The saturation field of the spin-(3/2, 1) XXZ bond-alternating chain with single-ion anisotropy

Each cell n ∈ ℤ has spins aₙ and bₙ of lengths 3/2 and 1 (ħ = 1), and

H = H₀ − h Sᶻ_total, with H₀ = Σₙ [−(aˣₙbˣₙ + aʸₙbʸₙ) − 2 aᶻₙbᶻₙ + 0.75 (bˣₙaˣₙ₊₁ + bʸₙaʸₙ₊₁) + 1.5 bᶻₙaᶻₙ₊₁ − 0.25 [(aᶻₙ)² + (bᶻₙ)²]].

Bracket h_sat, the least h at which the polarized state is a ground state.

Bounds and percentage ranges are rounded outwards (lower ends down, upper ends up), but values after ≈ are rounded to the nearest. Excesses come from the printed numbers.

The polarized state has ⟨H₀⟩ = −2 × 3/2 + 1.5 × 3/2 − 0.25 × 9/4 − 0.25 × 1 = −1.5625 per cell. A magnon (one spin lowered by a step) of momentum k costs an eigenvalue of h + T, where the Hermitian matrix T has

T_aa = 1, T_bb = 1, T_ab = √6 (−0.5 + 0.375 e^(−ik)).

With u = cos k, det(h + T) = h² + 2h + 2.25u − 43/32. This is h² + 2h + 29/32 at k = 0 and h² + 2h − 115/32 at k = π. Over all k, the largest root in h occurs at k = π. Below it a magnon lowers the energy, so h_sat ≥ h₁ = (−8 + 7√6)/8 ≈ 1.14330.

For each spin let ν = s − Sᶻ and β = S⁺/√(2s). Then, summing the quadratic form over sites, H = const + β†(h + T)β + V, with

V = Σₙ [−2 ν(aₙ)ν(bₙ) + 1.5 ν(bₙ)ν(aₙ₊₁) + (h + 0.25) ν(aₙ)(ν(aₙ) − 1)/3 + (h + 0.5) ν(bₙ)(ν(bₙ) − 1)/2].

Magnons attract through ν(aₙ)ν(bₙ), so h₁ might not suffice.

N magnons that change H₀ by E prove h_sat ≥ −E/N. A site named twice is lowered twice. Each row below limits the span from the first magnon to the last, in sites ordered a₁, b₁, a₂, …, which cramps the larger N.

N | greatest span | states | momentum | mean span | h_sat ≥ | above h₁?
2 | 48 | 98 | 0 | 5.0 | 1.15336 | yes
3 | 24 | 649 | π | 1.7 | 1.22403 | yes
4 | 12 | 884 | 0 | 1.1 | 1.50995 | yes
5 | 8 | 856 | π | 1.0 | 1.84495 | yes
6 | 6 | 605 | 0 | 4.3 | 1.66268 | yes

The five magnons favour a₁a₁a₁b₁b₁ (97%), b₁a₂a₂b₂b₂ (1.5%) and a₁a₁a₁b₁a₂ (1.4%), with the rest spread over other configurations.

From above, H is the sum of the translates of

K = −(aˣ₁bˣ₁ + aʸ₁bʸ₁) − 2 aᶻ₁bᶻ₁ + (3/4) (bˣ₁aˣ₂ + bʸ₁aʸ₂) + (3/2) bᶻ₁aᶻ₂ − (1/8) [(aᶻ₁)² + (aᶻ₂)²] − (1/4) (bᶻ₁)² − h[(1/2) (aᶻ₁ + aᶻ₂) + bᶻ₁],

whose polarized state lies below all its states with 1, 2, 3 and 4 magnons beyond h ≈ 2.973, 2.968, 3.0813 and 1.406 respectively (no larger number needs more than the highest of these), so h_sat ≤ 3.082. Longer runs of sites, and added terms that cancel between translates, give these upper bounds:

best cluster tried of each length | equal shares | best terms added | excess over 1.84495 | time
a₁b₁a₂ | 3.082 | 1.8488 | 0.21% | 0.09 s
b₁…a₃ | 2.321 | 1.8468 | 0.10% | 0.2 s
a₁…a₃ | 2.322 | 1.84545 | 0.027% | 0.8 s
b₁…a₄ | 2.331 | 1.84522 | 0.015% | 9 s

So 1.84495 ≤ h_sat ≤ 1.84522, which exceeds h₁ by 61.3 to 61.4%. The lower bound comes from the row with N = 5 and greatest span 8, and the upper from the row b₁…a₄, by separate certificates that are not printed.

With coupling g on (aᶻₙ)² + (bᶻₙ)², and 2, 3 and 4 magnons kept within spans of only 32, 16 and 10 sites, which can understate or hide their binding:

g | h₁ | reached at | from 2 to 4 magnons | best upper bound on a₁…a₃
−0.125 | (−13 + √1177)/16 ≈ 1.3317 | k = π | 1.5708 (N = 4) | 1.8483
−0.375 | (−19 + √1177)/16 ≈ 0.9567 | k = π | 1.4504 (N = 4) | 1.8430
−0.5 | (−11 + √295)/8 ≈ 0.7719 | k = π | 1.3921 (N = 4) | 1.8409
−0.75 | (−14 + √298)/8 ≈ 0.4078 | k = π | 1.2785 (N = 4) | 1.8373
−1 | (−17 + √303)/8 ≈ 0.0509 | k = π | 1.1687 (N = 4) | 1.8343